Four-photon Rabi model with a Kerr term: can a converged truncation be trusted?

A doublet (σz = ±1, σ₊ = σ₋† = |↑⟩⟨↓|) couples to an untruncated oscillator a. In units of a's quantum,
H = a†a + 0.5σz + 0.006a†²a² + 0.002(a⁴ + a†⁴)(σ₊ + σ₋).
Among the states that H connects to |0,↓⟩ (no quanta), the lowest level seems to settle when a few are kept. Is that plateau the sector's ground energy?

Bounds are rounded outwards (lower ones down, upper ones up). Gaps and percentages come from the printed numbers, and the percentage for the plateau is rounded up.

a⁴σ₊ annihilates |0,↓⟩, and a†⁴σ₊ and a†⁴σ₋ alternately generate |0,↓⟩, |4,↑⟩, |8,↓⟩, |12,↑⟩, |16,↓⟩, …. In this chain d(n) = ⟨n|H|n⟩ and β(n) = ⟨n−1|H|n⟩², counting sites from 0.
|8j,↓⟩: d(2j) = 8j − 0.5 + 0.006(8j)(8j−1) = 0.384j² + 7.952j − 0.5, β(2j) = 0.000004(8j)(8j−1)(8j−2)(8j−3).
|8j+4,↑⟩: d(2j+1) = (8j+4) + 0.5 + 0.006(8j+4)(8j+3) = 0.384j² + 8.336j + 4.572, β(2j+1) = 0.000004(8j+4)(8j+3)(8j+2)(8j+1).
Thus d = −0.5, 4.572, 7.836, 13.292, 16.94, 22.78, 26.812, 33.036, … and β = 0, 0.000096, 0.00672, 0.04752, 0.17472, 0.46512, 1.020096, 1.9656, ….

Cut after sites 1, 2, 3, 4, 6 and 8, the chain gives the upper bounds −0.50001892, −0.50001893, −0.50001893, −0.50001893, −0.50001893 and −0.50001893.

Further along, a flat wave of alternating sign has about this energy:
n | (d(n) + d(n+1))/2 | β(n+1) | β(n+2) | mean d minus both √β
2 | 10.564 | 0.04752 | 0.17472 | 9.93
4 | 19.86 | 0.46512 | 1.020096 | 18.2
10 | 52.356 | 13.032096 | 18.67968 | 44.4
20 | 121.876 | 185.232096 | 223.86144 | 93.3
40 | 318.516 | 2788.896096 | 3073.81536 | 210
100 | 1369.236 | 104982.480096 | 109218.35232 | 715
200 | 4656.436 | 1658969.760096 | 1692293.97792 | 2068
400 | 16990.836 | 26378598.720096 | 26642961.06912 | 6693

For any weight q > 0, a link can lower the energy by at most qψ(n)² + (β/q)ψ(n−1)², by a completed square. So H ≥ diag R, with R(n) = d(n) − q(n) − β(n+1)/q(n+1) and q(0) = 0. The weights q(2j) = 0.005(8j)(8j−1) and q(2j+1) = 0.005(8j+4)(8j+3) give
R(2j) = 0.384j² + 7.952j − 0.5 − 0.005(8j)(8j−1) − 0.0008(8j+2)(8j+1) = 0.0128j² + 7.9728j − 0.5016,
R(2j+1) = 0.384j² + 8.336j + 4.572 − 0.005(8j+4)(8j+3) − 0.0008(8j+6)(8j+5) = 0.0128j² + 7.9856j + 4.488.
So the lowest energy is E ≥ R(0) = −0.5016.

Now keep up to 3 sites exact. Beyond site 2, R(n) ≥ R(3) = 12.4864 ≥ x = −0.50003, so there the pivots of H − x, eliminated inwards by p(n) = d(n) − x − β(n+1)/p(n+1), are at least q(n). From q(3) = 0.66, rounding down:
p(2): 8.33603 − 0.04752/0.66 → 8.26403
p(1): 5.07203 − 0.00672/8.26403 → 5.07121
p(0): 0.00003 − 0.000096/5.07121 → 0.00001
All are positive, so E ≥ −0.50003. Each row below is a separate certificate, whose pivots keep more digits than the worked ones. With S = d(0) − E ≈ 1.89e-5:
last site kept | lower (pivots) | upper (chain cut there) | gap/S | time
1 | −0.500019018 | −0.500018927 | 0.0048 | 9 ms
2 | −0.5000189305 | −0.5000189303 | 1.1e-5 | 5 ms

So the plateau is the lowest level, to within 0.003% of S. The last trial state peaks on site 0, |0,↓⟩, with ⟨a†a⟩ ≈ 1.49e-5 and ⟨σz⟩ ≈ −1.000 (uncertified). The first bound is short by 8365% of S.